Raising a lower bound with many small moment matrices: 3 electrons in 4 orbitals of AlH⁻ at 1.94 Å

AlH⁻, with its nuclei 1.94 Å apart along z. We keep 3 electrons in 4 localized ROHF/cc-pVTZ orbitals of the doublet, and freeze the other 12. Filled in the mean field: 1 = σ(Al–H). Half filled: 2 = px(Al). Empty: 3 = py(Al), 4 = σ*(Al–H).

Let a_p and b_p remove an up and a down electron from orbital p, and E_pq = a_p†a_q + b_p†b_q. Then H = Σ h_pq E_pq + ½ Σ (pq|rs) (E_pq E_rs − δ_qr E_ps) is defined by these rounded integrals, with h_pq = h_qp and (pq|rs) = (qp|rs) = (rs|pq). Any others are set to zero. That can drop small repulsion integrals, apart from their mean field, which we add to h. With that and the rounding, this H is only a model of the active space. Energies are in millihartree.
h11 = −886, h22 = −430, h33 = −455, h44 = −433, h14 = 87
(11|11) = 487, (11|22) = 220, (11|33) = 241, (11|44) = 393, (22|22) = 259, (22|33) = 250, (22|44) = 243, (33|33) = 312, (33|44) = 270, (44|44) = 370
(12|12) = 8, (13|13) = 9, (14|14) = 98, (23|23) = 15, (24|24) = 14, (34|34) = 18
(11|14) = −105, (22|14) = 23, (33|14) = 30, (44|14) = −56
(12|24) = 9, (13|34) = 11

E₀ is the lowest energy of this finite-basis H for 3 electrons with total spin 1/2. ⟨H⟩ is linear in the moments γ_pq = ⟨E_pq⟩ and Γ(pq|rs) = ⟨E_pq E_rs⟩ − δ_qr γ_ps, the spin-free one- and two-electron reduced density matrices (RDMs). As H is real, we can take the state to be real, with γ_pq = γ_qp and Γ(pq|rs) = Γ(rs|pq) = Γ(qp|sr). Minimizing ⟨H⟩ over all values of the moments that meet a chosen set of necessary conditions is a semidefinite program, and gives a lower bound (the variational 2-RDM method, or bootstrap).

Our operators are the excitations E_pq, the triplet excitations M_pq = √6 b_p†a_q, the singlet pairs S_pq = b_q a_p + b_p a_q, the triplet pairs T_pq = √6 a_q a_p, the hole pairs S† and T†, and c_p = √2 a_p and c†. The square roots only clear fractions. Averaging a state over all directions of its spin leaves γ and Γ unchanged, so we always do so, for trial states too. Then γ and Γ determine the averages of our operators' products. Normal ordering gives
⟨E_pq†E_rs⟩ = δ_pr γ_qs + Γ(qp|rs)
⟨M_pq†M_rs⟩ = 3δ_pr γ_qs − Γ(qp|rs) − 2Γ(qs|rp)
⟨S_pq†S_rs⟩ = Γ(pr|qs) + Γ(ps|qr)
⟨T_pq†T_rs⟩ = Γ(pr|qs) − Γ(ps|qr)
For holes, add 2δ_pq w_rs + 2δ_rs w_pq − δ_ps w_rq − δ_rq w_ps to each Γ(pq|rs), where w = δ − γ.

The N-representability conditions that we impose are:
- Sum rules, two for the number of electrons and one for the total spin: R = Σ γ_pp − 3, R_pq = Σ_r Γ(pq|rr) − 2γ_pq and V = Σ Γ(pq|qp) are zero.
- Box bounds: 0 ≤ γ_pp ≤ 2, 0 ≤ Γ(pp|qq) ≤ 4, and any other γ is within ±1 and Γ within ±2.
- ⟨A†A⟩ ≥ 0 for each single operator A above.
- The square O†O has ⟨O†O⟩ ≥ 0 for every real combination O of the operators in a chosen basis, so that their moment matrix ⟨A†B⟩ is positive semidefinite. It has a block for each type of operator, and the constant 1 counts as type E. Complete blocks give the P (S, T), Q (S†, T†) and G (E, M) conditions.

This H is small enough to diagonalize, so we do that first. To make a trial state, we take the main kets of the exact lowest state, and optimize and round their amplitudes. This trial state, which we don't normalize, gives an upper bound. In its kets, pq creates the singlet pair a_p†b_q† + a_q†b_p†, pp creates a_p†b_p†, and a lone p creates a_p†.
ψ = 50|11 2⟩ − 6|44 2⟩ − |12 4⟩
Its energy is U ≈ −1294.950, and its correlation energy, counted from its first ket, is 11.9. The orbitals hold 1.97, 1.00, 0.00 and 0.03 electrons. By the gap we mean U minus the lower bound, and by a gain or loss a rise or fall of the lower bound. We also solve with complete blocks beforehand, and use that bound and E₀ to judge our progress and decide when to stop.

We start with an empty basis. The bound is then −2623.

Small matrices are cheaper than large ones, so instead of enlarging that basis we now choose small sets of operators of one type, and require each set's own moment matrix to be positive semidefinite. Sets may overlap. A step can start a new set, extend one, or merge two, and its cost is the number of new entries below the diagonal. At each step we look for moves that would rule out the current minimizer, and shortlist them by cheap estimates that use ψ. We try each candidate by solving again, and keep the one that gains most for its cost. Those that we show or work through are picked afterwards: the best of each sort of move, and a random sample of the others. Choices are made before rounding, and ties or very near ties are broken arbitrarily. Gains, losses and computed bounds follow from the rounded gaps, so a very small gain or loss shows as zero. Moments, matrix entries, weights and other diagnostics are each rounded from unrounded values, so they can disagree in the last digits, or show as zero when small. Numbers are computed in floating point unless they are called proved. Proved bounds are rounded outwards, and the windows between them come from the printed numbers, as do percentages. By the minimizer we mean the optimal moments, taken near their analytic centre if they aren't unique.

Steps 1 to 8, showing only what we keep:
step | gap | choice | cost | gain
1 | 1328 | start {M11, M14} | 1 | 502
2 | 826 | start {S14, S44} | 1 | 316
3 | 510 | start {S11†, S44†} | 1 | 180
4 | 330 | start {M14, M33} | 1 | 65
5 | 265.3 | start {S14, S33} | 1 | 44.0
6 | 221.3 | merge {S14, S44} and {S14, S33} | 1 | 36.0
7 | 185.3 | start {S14, S22} | 1 | 36.0
8 | 149.3 | start {E21, E24} | 1 | 33.6

The dual solution is a certificate: it writes ⟨H⟩ as the bound plus nonnegative terms, such as weighted squares. A term's slack is its value in ψ, so the slacks add up to the gap and show where the bound, or ψ, falls short. In a tight certificate, an operator's square can therefore have a large weight only if the operator nearly annihilates ψ. A certificate's split into squares isn't unique, so squares that we quote in different places can come from different splits.

Step 9. The gap is 115.7. We try 19 candidates, and show 8.
Slack in each block or other part of the certificate, leaving out any that rounds to zero: box bounds 103, E 4, M 4, S 1, S† 4.
Terms with most slack, taking at most one from each block: 15(2 + Γ(23|23)) has 30; 14(2 + Γ(24|24)) has 28; 9.0(2 + Γ(13|13)) has 18.
The minimizer has Γ(23|23) = −2 (0.00 in ψ; coefficient 15 in ⟨H⟩, counting every term with this moment), Γ(22|22) = 0.00 and Γ(33|33) = 0.01. For O = S22 + S33,
⟨O†O⟩ = 2Γ(22|22) + 2Γ(33|33) + 4Γ(23|23) = 0.00 + 0.02 − 8.00 = −7.98, against 0 in ψ.
candidate | a violated O | ⟨O†O⟩ | in ψ | cost | gain
merge {S14, S33, S44} and {S14, S22} | S22 + S33 | −8.0 | 0 | 2 | 57.8
add S22 to {S14, S33, S44} | S22 + S33 | −8.0 | 0 | 3 | 57.8
start {M12, M21} | M12 − 0.8 M21 | −7.5 | 1.9 | 1 | 13.0
start {M23, M32} | M23 − 0.9 M32 | −8.0 | 2.4 | 1 | 22.1
start {M24, M42} | M24 − 0.9 M42 | −9.1 | 2.4 | 1 | 24.1
start {S11, S22, S33} | S22 + S33 + 0.8 S11 | −19 | 2.5 | 3 | 62.2
start {S11, S33} | S33 + 0.7 S11 | −4.0 | 1.9 | 1 | 16.7
start {S22, S33} | S22 + S33 | −8.0 | 0 | 1 | 30.0
We start {S22, S33}.

Step 10. The gap is 85.7. We try 20 candidates, and show 5.
Slack by part: box bounds 73, E 4, M 4, S 1, S† 4.
Terms with most slack: 14(2 + Γ(24|24)) has 28; 9.0(2 + Γ(13|13)) has 18.
candidate | a violated O | ⟨O†O⟩ | in ψ | cost | gain
merge {S14, S33, S44} and {S14, S22} | S22 + S44 | −7.6 | 0.06 | 2 | 27.8
add S44 to {S22, S33} | S22 + S44 | −7.6 | 0.06 | 2 | 27.8
add S22† to {S11†, S44†} | S11† + 0.9 S22† | −6.0 | 0.06 | 2 | 23.3
start {S22, S44} | S22 + S44 | −7.6 | 0.06 | 1 | 27.6
start {S11†, S22†} | S11† + 0.9 S22† | −6.0 | 0.06 | 1 | 13.7
We start {S22, S44}.

Step 11. The gap is 58.1. We try 18 candidates, and show 5.
Slack by part: box bounds 45, E 4, M 4, S 1, S† 4.
Terms with most slack: 9.0(2 + Γ(13|13)) has 18; 8.0(2 + Γ(12|12)) has 16.
The minimizer has Γ(12|12) = −2 (0.00 in ψ; coefficient 8 in ⟨H⟩), γ11 = 1.73, γ22 = 0.66, Γ(11|11) = 1.55 and Γ(22|22) = 0.01. For O = S11† + 0.9 S22†,
⟨O†O⟩ = [4 − 4γ11 + 2Γ(11|11)] + 0.81[4 − 4γ22 + 2Γ(22|22)] + 3.6Γ(12|12) = 0.18 + 1.12 − 7.20 = −5.90, against 0.06 in ψ.
candidate | a violated O | ⟨O†O⟩ | in ψ | cost | gain
add S11 to {S22, S33} | S33 + 0.7 S11 | −4.1 | 1.9 | 2 | 31.8
add S22† to {S11†, S44†} | S11† + 0.9 S22† | −5.9 | 0.06 | 2 | 16.0
start {S11, S22} | S22 + 0.7 S11 | −4.1 | 1.9 | 1 | 14.5
start {S11, S33} | S33 + 0.7 S11 | −4.1 | 1.9 | 1 | 16.5
start {S11†, S33†} | S11† + 0.8 S33† | −4.7 | 2.6 | 1 | 14.9
We start {S11, S33}.

Step 12. The gap is 41.6. We try 19 candidates, and show 6.
Terms with most slack: 8.0(2 + Γ(12|12)) has 16; 3.0(2 − Γ(14|22)) has 6; 5.0(1 − γ14) has 5.
candidate | a violated O | ⟨O†O⟩ | in ψ | cost | gain
merge {S22, S33} and {S11, S33} | S22 + 0.7 S11 | −4.0 | 1.9 | 1 | 15.3
add S11 to {S14, S22} | S22 + 0.7 S11 | −4.0 | 1.9 | 2 | 19.8
start {M12, M42} | M12 + 0.7 M42 | −2.5 | 1.5 | 1 | 2.7
start {M41, M44} | M44 − 0.4 M41 | −1.4 | 0.90 | 1 | 4.0
start {S11, S22} | S22 + 0.7 S11 | −4.0 | 1.9 | 1 | 14.5
start {T13†, T34†} | T13† − 0.7 T34† | −3.4 | 2.9 | 1 | 5.4
We merge {S22, S33} and {S11, S33}.

Step 13. The gap is 26.28. We try 19 candidates, and show 7.
Terms with most slack: 3.0(2 − Γ(14|22)) has 6; 5.0(1 − γ14) has 5; the square of E24 + 0.48 E21 with weight 19 has 4.1.
The minimizer has γ14 = 1 (0.02 in ψ; coefficient 174 in ⟨H⟩), γ11 = 1.75, γ44 = 0.19, Γ(13|31) = −0.37, Γ(13|34) = 0.24 and Γ(34|43) = −0.08. For O = E34 − 0.6 E31,
⟨O†O⟩ = [γ44 + Γ(34|43)] + 0.36[γ11 + Γ(13|31)] − 1.2[γ14 + Γ(13|34)] = 0.11 + 0.50 − 1.49 = −0.88, against 0.72 in ψ.
candidate | a violated O | ⟨O†O⟩ | in ψ | cost | gain
start {E11, E14} | E14 − 0.5 E11 | −1.1 | 1.0 | 1 | 3.38
start {E14, E33} | E14 + 0.9 E33 | −1.7 | 0.03 | 1 | 2.79
start {E22, E41} | E22 − 0.8 E41 | −1.4 | 2.2 | 1 | 2.42
start {E31, E34} | E34 − 0.6 E31 | −0.88 | 0.72 | 1 | 4.22
start {S11, S14} | S14 − 0.5 S11 | −1.5 | 0.95 | 1 | 5.42
start {T12, T24} | T24 + 0.8 T12 | −4.5 | 1.8 | 1 | 9.94
start {T13, T34} | T34 − 0.8 T13 | −1.5 | 0 | 1 | 1.69
We start {T12, T24}.

Step 14. The gap is 16.34. We try 18 candidates, and show 5.
Terms with most slack: the square of S11† + 0.2 S44† with weight 120 has 3.4; the square of E24 + 0.45 E21 with weight 17 has 3.2.
candidate | a violated O | ⟨O†O⟩ | in ψ | cost | gain
add M22 to {M11, M14} | M14 − 0.8 M22 | −4.4 | 1.9 | 2 | 2.51
start {E11, E14} | E14 − 0.5 E11 | −1.1 | 1.0 | 1 | 1.38
start {E12, E42} | E12 + 0.8 E42 | −1.7 | 0.58 | 1 | 2.21
start {E14, E33} | E14 − E33 | −3.3 | 0.03 | 1 | 1.59
start {S12†, S24†} | S12† + 0.8 S24† | −4.7 | 0.58 | 1 | 2.02
We start {E12, E42}.

Step 15. The gap is 14.13. We try 19 candidates, and show 6.
Slack by part: E 2.8, M 3.6, S 3.2, S† 3.5, T 1.0.
The minimizer has Γ(11|14) = 0.14 (0.02 in ψ; coefficient −210 in ⟨H⟩) and Γ(13|31) = −0.21 (0.00 in ψ; coefficient 9 in ⟨H⟩). For A = M14, B = M11 and C = M33,
⟨A†A⟩ = 3γ44 − 2Γ(11|44) − Γ(14|41) = 0.46
⟨A†B⟩ = 3γ14 − 3Γ(11|14) = −0.44, ⟨B†B⟩ = 3γ11 − 3Γ(11|11) = 0.42
⟨A†C⟩ = −2Γ(13|34) − Γ(14|33) = 0.50, ⟨B†C⟩ = −Γ(11|33) − 2Γ(13|31) = 0.10, ⟨C†C⟩ = 3γ33 − 3Γ(33|33) = 0.56
So O = A + 0.8B − 0.7C has ⟨O†O⟩ = −0.51, against 0.076 in ψ.
candidate | a violated O | ⟨O†O⟩ | in ψ | cost | gain
merge {M11, M14} and {M14, M33} | M14 + 0.8 M11 − 0.7 M33 | −0.51 | 0.076 | 1 | 1.41
merge {S22, S44} and {S11, S22, S33} | S33 + 0.7 S44 + 0.3 S11 | −0.19 | 0.18 | 2 | 2.34
add S44 to {S11, S22, S33} | S22 + 0.7 S44 + 0.3 S11 | −0.26 | 0.18 | 3 | 2.34
add S14† to {S11†, S44†} | S14† − 0.9 S11† | −0.32 | 0.038 | 2 | 2.56
add S33† to {S11†, S44†} | S11† + 0.2 S44† + 0.1 S33† | −0.043 | 0.065 | 2 | 0.87
start {S11†, S14†} | S14† − 0.9 S11† | −0.32 | 0.038 | 1 | 1.87
We start {S11†, S14†}.

Step 16. The gap is 12.26. We try 22 candidates, and show 7.
The minimizer has γ14 = −0.084 (0.02 in ψ; coefficient 174 in ⟨H⟩), Γ(14|14) = −0.38 (−0.24 in ψ; coefficient 98 in ⟨H⟩), γ11 = 1.90, γ44 = 0.066, Γ(11|11) = 1.87, Γ(11|14) = −0.042, Γ(11|44) = 0.006 and Γ(14|41) = 0.01. For O = M14 + 0.7 M11 − 0.2 M41,
⟨O†O⟩ = [3γ44 − 2Γ(11|44) − Γ(14|41)] + 0.49[3γ11 − 3Γ(11|11)] + 0.04[3γ11 − 2Γ(11|44) − Γ(14|41)] + 1.4[3γ14 − 3Γ(11|14)] + 1.2Γ(14|14) + 0.84Γ(11|14) = 0.18 + 0.04 + 0.23 − 0.18 − 0.46 − 0.04 = −0.23, against 0.047 in ψ.
candidate | a violated O | ⟨O†O⟩ | in ψ | cost | gain
merge {M11, M14} and {M14, M33} | M14 + 0.9 M11 − 0.8 M33 | −0.21 | 0.075 | 1 | 0.68
merge {S22, S44} and {S11, S22, S33} | S44 + 0.8 S33 + 0.3 S11 | −0.29 | 0.13 | 2 | 3.07
add E12 to {E21, E24} | E12 + 0.8 E24 + 0.5 E21 | −0.22 | 0.25 | 2 | 0.94
add M41 to {M11, M14} | M14 + 0.7 M11 − 0.2 M41 | −0.23 | 0.047 | 2 | 2.86
add M41 to {M14, M33} | M14 − 0.5 M33 − 0.2 M41 | −0.15 | 0.039 | 2 | 3.14
start {M14, M41} | M14 − 0.2 M41 | −0.042 | 0.039 | 1 | 1.96
start {S11, S33, S44} | S44 + 0.8 S33 + 0.3 S11 | −0.29 | 0.13 | 3 | 1.34
We start {M14, M41}.

Step 17. The gap is 10.30. We try 23 candidates, and show 7.
Terms with most slack: the square of M14 − 0.19 M41 with weight 80 has 2.1; the square of E24 + 0.27 E21 with weight 24 has 1.7.
candidate | a violated O | ⟨O†O⟩ | in ψ | cost | gain
merge {M11, M14} and {M14, M41} | M14 + 0.8 M11 − 0.2 M41 | −0.19 | 0.048 | 1 | 0.90
merge {S11†, S44†} and {S11†, S14†} | S11† − 0.9 S14† + 0.2 S44† | −0.20 | 0.031 | 1 | 1.29
add M41 to {M14, M33} | M14 − 0.5 M33 − 0.2 M41 | −0.11 | 0.039 | 2 | 1.18
add S44 to {S11, S22, S33} | S22 + 0.9 S44 + 0.3 S11 | −0.23 | 0.15 | 3 | 1.91
start {M14, M44} | M44 + 0.4 M14 | −0.050 | 0.022 | 1 | 0.21
start {S13, S34} | S34 + 0.9 S13 | −0.49 | 0 | 1 | 0.82
start {T13, T34} | T34 − 0.8 T13 | −0.51 | 0 | 1 | 0.05
We merge {S11†, S44†} and {S11†, S14†}.

Step 18. The gap is 9.01. We try 22 candidates, and show 6.
Slack by part: single operators 0.2, E 2.1, M 2.1, S 2.7, S† 0.9, T 1.0.
The minimizer has Γ(11|14) = 0.22 (0.02 in ψ; coefficient −210 in ⟨H⟩), Γ(14|14) = −0.34 (−0.24 in ψ; coefficient 98 in ⟨H⟩), Γ(11|11) = 1.89, Γ(11|44) = 0.01, Γ(14|41) = 0.01, Γ(14|44) = 0.015 and Γ(44|44) = 0.04. For O = S14 − S44 − 0.3 S11,
⟨O†O⟩ = [Γ(11|44) + Γ(14|41)] + 2Γ(44|44) + 0.18Γ(11|11) − 4Γ(14|44) − 1.2Γ(11|14) + 1.2Γ(14|14) = 0.02 + 0.08 + 0.34 − 0.06 − 0.26 − 0.41 = −0.29, against 0.11 in ψ.
candidate | a violated O | ⟨O†O⟩ | in ψ | cost | gain
merge {M14, M33} and {M14, M41} | M14 − 0.6 M33 − 0.2 M41 | −0.10 | 0.039 | 1 | 1.16
merge {S14, S33, S44} and {S11, S22, S33} | S44 + 0.9 S22 + 0.2 S11 | −0.22 | 0.025 | 4 | 5.26
add S11 to {S14, S33, S44} | S14 − S44 − 0.3 S11 | −0.29 | 0.11 | 3 | 4.85
start {E13, E43} | E13 + 0.9 E43 | −0.11 | 0 | 1 | 0.15
start {S11, S14, S44} | S14 − S44 − 0.3 S11 | −0.29 | 0.11 | 3 | 4.48
start {S11†, S22†, S44†} | S11† + 0.8 S22† + 0.2 S44† | −0.43 | 0.025 | 3 | 0.78
We add S11 to {S14, S33, S44}.

Step 19. The gap is 4.16. We try 19 candidates, and show 9.
Slack by part: single operators 0.03, E 1.48, M 0.76, S 0.92, S† 0.03, T 0.94.
Terms with most slack: the square of E24 + 0.16 E21 with weight 33 has 1.1; the square of T24 + 0.09 T12 with weight 16 has 0.9.
The off-diagonal moments that lower the minimizer's energy most, relative to ψ, are Γ(14|14) = −0.27 (−0.24 in ψ; coefficient 98 in ⟨H⟩), Γ(14|33) = −0.06 (0.00 in ψ; coefficient 60 in ⟨H⟩) and Γ(12|24) = −0.19 (−0.04 in ψ; coefficient 18 in ⟨H⟩).
candidate | a violated O | ⟨O†O⟩ | in ψ | cost | gain
merge {M14, M33} and {M14, M41} | M14 − 0.6 M33 − 0.1 M41 | −0.074 | 0.0036 | 1 | 0.77
merge {S22, S44} and {S11, S22, S33} | S22 + S44 + 0.2 S11 − 0.005 S33 | −0.15 | 0.025 | 2 | 0.41
add M41 to {M14, M33} | M14 − 0.6 M33 − 0.1 M41 | −0.074 | 0.0036 | 2 | 0.77
add S44 to {S11, S22, S33} | S22 + S44 + 0.2 S11 | −0.15 | 0.025 | 3 | 0.41
add S22 to {S11, S14, S33, S44} | S22 + S44 + 0.2 S11 | −0.15 | 0.025 | 4 | 0.41
start {M13, M43} | M13 − 0.8 M43 | −0.11 | 0 | 1 | 0.03
start {S13, S34} | S34 + 0.9 S13 | −0.14 | 0 | 1 | 0.35
start {S11†, S22†} | S11† + 0.8 S22† | −0.23 | 0.057 | 1 | 0.18
start {S11†, S22†, S44†} | S11† + 0.7 S22† + 0.1 S44† | −0.28 | 0.002 | 3 | 0.55
We merge {M14, M33} and {M14, M41}.

Step 20. The gap is 3.39. We try 18 candidates, and show 6.
The minimizer has Γ(14|33) = −0.24 (0.00 in ψ; coefficient 60 in ⟨H⟩), γ33 = 0.00, Γ(11|33) = 0.00, Γ(13|31) = 0.00, Γ(13|34) = 0.12, Γ(33|44) = 0 and Γ(34|43) = 0. For O = M13 − M43,
⟨O†O⟩ = [3γ33 − 2Γ(11|33) − Γ(13|31)] + [3γ33 − 2Γ(33|44) − Γ(34|43)] + 2[Γ(13|34) + 2Γ(14|33)] = 0.00 + 0.00 − 0.72 = −0.72, against 0 in ψ.
candidate | a violated O | ⟨O†O⟩ | in ψ | cost | gain
merge {S22, S44} and {S11, S22, S33} | S22 + S44 + 0.2 S11 − 0.01 S33 | −0.14 | 0.025 | 2 | 0.39
add E21 to {E12, E42} | E12 + 0.1 E21 + 0.1 E42 | −0.015 | 0.027 | 2 | 0.24
add S22† to {S11†, S14†, S44†} | S22† + 0.9 S11† | −0.41 | 0.046 | 3 | 0.60
start {M13, M43} | M13 − M43 | −0.72 | 0 | 1 | 0.20
start {S11†, S22†} | S22† + 0.9 S11† | −0.41 | 0.046 | 1 | 0.43
start {T13, T34} | T13 − T34 | −0.71 | 0 | 1 | 0.20
We start {S11†, S22†}.

Step 21. The gap is 2.964. We try 18 candidates, and show 8.
Slack by part: single operators 0.03, E 1.40, M 0.19, S 0.33, S† 0.11, T 0.90.
The minimizer has Γ(14|33) = −0.145 (0.00 in ψ; coefficient 60 in ⟨H⟩), Γ(11|33) = 0.02, Γ(13|31) = −0.02, Γ(13|34) = 0.071, Γ(33|44) = 0.01 and Γ(34|43) = −0.01. For O = S13 + S34,
⟨O†O⟩ = [Γ(11|33) + Γ(13|31)] + [Γ(33|44) + Γ(34|43)] + 2[Γ(13|34) + Γ(14|33)] = 0.000 + 0.000 − 0.148 = −0.148, against 0 in ψ.
candidate | a violated O | ⟨O†O⟩ | in ψ | cost | gain
merge {S22, S44} and {S11, S22, S33} | S22 + S44 + 0.14 S11 + 0.003 S33 | −0.033 | 0.0016 | 2 | 0.106
merge {S11, S22, S33} and {S11, S14, S33, S44} | S22 + S44 + 0.14 S11 − 0.01 S14 | −0.033 | 0.0016 | 2 | 0.106
merge {S11†, S14†, S44†} and {S11†, S22†} | S11† + 0.7 S22† + 0.1 S44† | −0.056 | 0.0016 | 2 | 0.177
add S44 to {S11, S22, S33} | S22 + S44 + 0.14 S11 | −0.033 | 0.0016 | 3 | 0.106
add S22† to {S11†, S14†, S44†} | S11† + 0.7 S22† + 0.1 S44† | −0.056 | 0.0016 | 3 | 0.177
add S44† to {S11†, S22†} | S11† + 0.7 S22† + 0.1 S44† | −0.056 | 0.0016 | 2 | 0.163
start {E14, E33, E41} | E14 + E33 + 0.2 E41 | −0.32 | 0.013 | 3 | 0.255
start {S13, S34} | S13 + S34 | −0.15 | 0 | 1 | 0.280
We start {S13, S34}.

Step 22. The gap is 2.684. We try 18 candidates, and show 7.
Terms with most slack: the square of E12 + 0.18 E42 with weight 29 has 0.9; the square of E24 + 0.15 E21 with weight 26 has 0.8; the square of M12 with weight 8.1 has 0.34.
Off the diagonal, the energy is lowered most by Γ(12|24) = −0.17 (−0.04 in ψ; coefficient 18 in ⟨H⟩), Γ(14|14) = −0.257 (−0.236 in ψ; coefficient 98 in ⟨H⟩), Γ(11|14) = 0.026 (0.020 in ψ; coefficient −210 in ⟨H⟩) and Γ(13|13) = −0.07 (0.00 in ψ; coefficient 9 in ⟨H⟩).
The minimizer has Γ(12|24) = −0.17 (−0.04 in ψ; coefficient 18 in ⟨H⟩). For A = M14, B = M22 and C = M41,
⟨A†A⟩ = 3γ44 − 2Γ(11|44) − Γ(14|41) = 0.101
⟨A†B⟩ = −2Γ(12|24) − Γ(14|22) = 0.33, ⟨B†B⟩ = 3γ22 − 3Γ(22|22) = 2.94
⟨A†C⟩ = −3Γ(14|14) = 0.77, ⟨B†C⟩ = −2Γ(12|24) − Γ(14|22) = 0.33, ⟨C†C⟩ = 3γ11 − 2Γ(11|44) − Γ(14|41) = 5.89
So O = A − 0.1B − 0.1C has ⟨O†O⟩ = −0.024, against 0.022 in ψ.
candidate | a violated O | ⟨O†O⟩ | in ψ | cost | gain
merge {S11†, S14†, S44†} and {S11†, S22†} | S11† + 0.6 S22† + 0.1 S44† | −0.057 | 0.0016 | 2 | 0.272
add M22 to {M14, M33, M41} | M14 − 0.1 M22 − 0.1 M41 | −0.024 | 0.022 | 3 | 1.781
add S11 to {S22, S44} | S22 + S44 + 0.15 S11 | −0.040 | 0.0035 | 2 | 0.137
add S22 to {S11, S14, S33, S44} | S22 + S44 + 0.15 S11 | −0.040 | 0.0035 | 4 | 0.137
start {M14, M22, M41} | M14 − 0.1 M22 − 0.1 M41 | −0.024 | 0.022 | 3 | 1.780
start {M33, M44} | M44 − 0.3 M33 | −0.0051 | 0.0024 | 1 | 0.141
start {S12, S24} | S24 + 0.2 S12 | −0.019 | 0.044 | 1 | 0.514
We add M22 to {M14, M33, M41}.

Steps 23 and 24, showing only what we keep:
step | gap | choice | cost | gain
23 | 0.903 | start {T13, T34} | 1 | 0.104
24 | 0.799 | merge {S11†, S14†, S44†} and {S11†, S22†} | 2 | 0.119

We stop here, because the gap meets our target of 0.737. We did try 18 more candidates, which would have gained up to 0.120, but we leave them out. We end with 12 sets and 29 entries, for which the bound is −1295.630 and the gap is 0.680:
set | loss if removed
E21, E24 | 0.015
E12, E42 | 0.000
M11, M14 | 0.000
M14, M22, M33, M41 | 2.032
S14, S22 | 0.067
S22, S44 | 10.91
S11, S22, S33 | 30.0
S11, S14, S33, S44 | 221.4
S13, S34 | 0.027
S11†, S14†, S22†, S44† | 36.2
T12, T24 | 0.000
T13, T34 | 0.081
Merging all the sets of each type would take 49 entries and leave a gap of 0.606.

Completing every block, which gives all of P, Q and G, would leave a gap of 0.418. Adding the T1 and T2 conditions as well, ⟨O†O + OO†⟩ ≥ 0 for every cubic O, would leave 0.142.

For a proof in whole numbers, we take the conditions that we chose, and leave out operators or split blocks wherever that loses little. We then search for whole numbers near their sum-of-squares certificate for 40⟨H⟩, by lattice reduction and simulated annealing, having found nothing good enough for 20⟨H⟩. Each Gram matrix Z below is given by its lower triangle. It is positive semidefinite, since in Gaussian elimination every pivot is positive, and so Σ Z_AB ⟨A†B⟩ ≥ 0.

E24: 242
E21: 16 2
Pivots: 242, 0.94

M14: 4302
M41: −508 60
M33: −184 22 25
M22: −195 23 7 9
Pivots: 4302, 0.01, 11, 0.05

S14: 456
S22: 310 330
Pivots: 456, 119

S22: 933
S44: 133 22
Pivots: 933, 3.0

S33: 640
S22: 150 79
S11: 25 6 1
Pivots: 640, 44, 0.02

S14: 4966
S33: 220 1071
S44: −1274 180 419
S11: −214 65 76 15
Pivots: 4966, 1061, 39, 0.04

S34: 469
S13: 203 169
Pivots: 469, 81

S14†: 3633
S11†: −2260 1451
S44†: −220 142 14
S22†: −130 74 7 10
Pivots: 3633, 45, 0.09, 4.2

T13: 127
T34: −87 67
Pivots: 127, 7.4

Single squares, with |O|² = O†O: 412|M44|² + 310|S23|² + 1091|T14|²
Sum rules: −12881 R + 6647 R11 + 1496 R14 + 2153 R22 + 2697 R33 + 7567 R44 + 159 V
Subtract the averages of all these from 40⟨H⟩. For example, these coefficients of 40⟨H⟩ split as follows:
γ14: 6960 = 32 (E) + 9920 (S†) − 2992 (sum rules)
Γ(11|14): −8400 = −856 (S) − 9040 (S†) + 1496 (sum rules)
Γ(12|21): 320 = 2 (E) + 318 (sum rules)
Γ(12|24): 720 = 32 (E) + 688 (M)
Γ(14|14): 3920 = 3048 (M) + 304 (S) + 568 (S†)
Γ(14|22): 1840 = 344 (M) + 1496 (sum rules)
Γ(14|41): 3920 = −1091 (single squares) − 4362 (M) + 5422 (S) + 3633 (S†) + 318 (sum rules)
Γ(14|44): −4480 = −5096 (S) − 880 (S†) + 1496 (sum rules)
Γ(24|42): 560 = 242 (E) + 318 (sum rules)
The remainder is −51809 − 10γ11 + 84Γ(11|44) + 191Γ(22|22) + 4854Γ(22|33) + 37Γ(33|33), which by the box bounds is at least −51829.
So E₀ ≥ −51829/40. The computed bound was −1295.630, so this shorter proof gives up 0.095.

With the trial state, we have proved −1295.725 ≤ E₀ ≤ −1294.949, a window of 0.776, or 6.5% of ψ's correlation energy. Our earlier diagonalization gave E₀ ≈ −1295.089, so the lower bound is off by 0.636 and the upper by 0.140.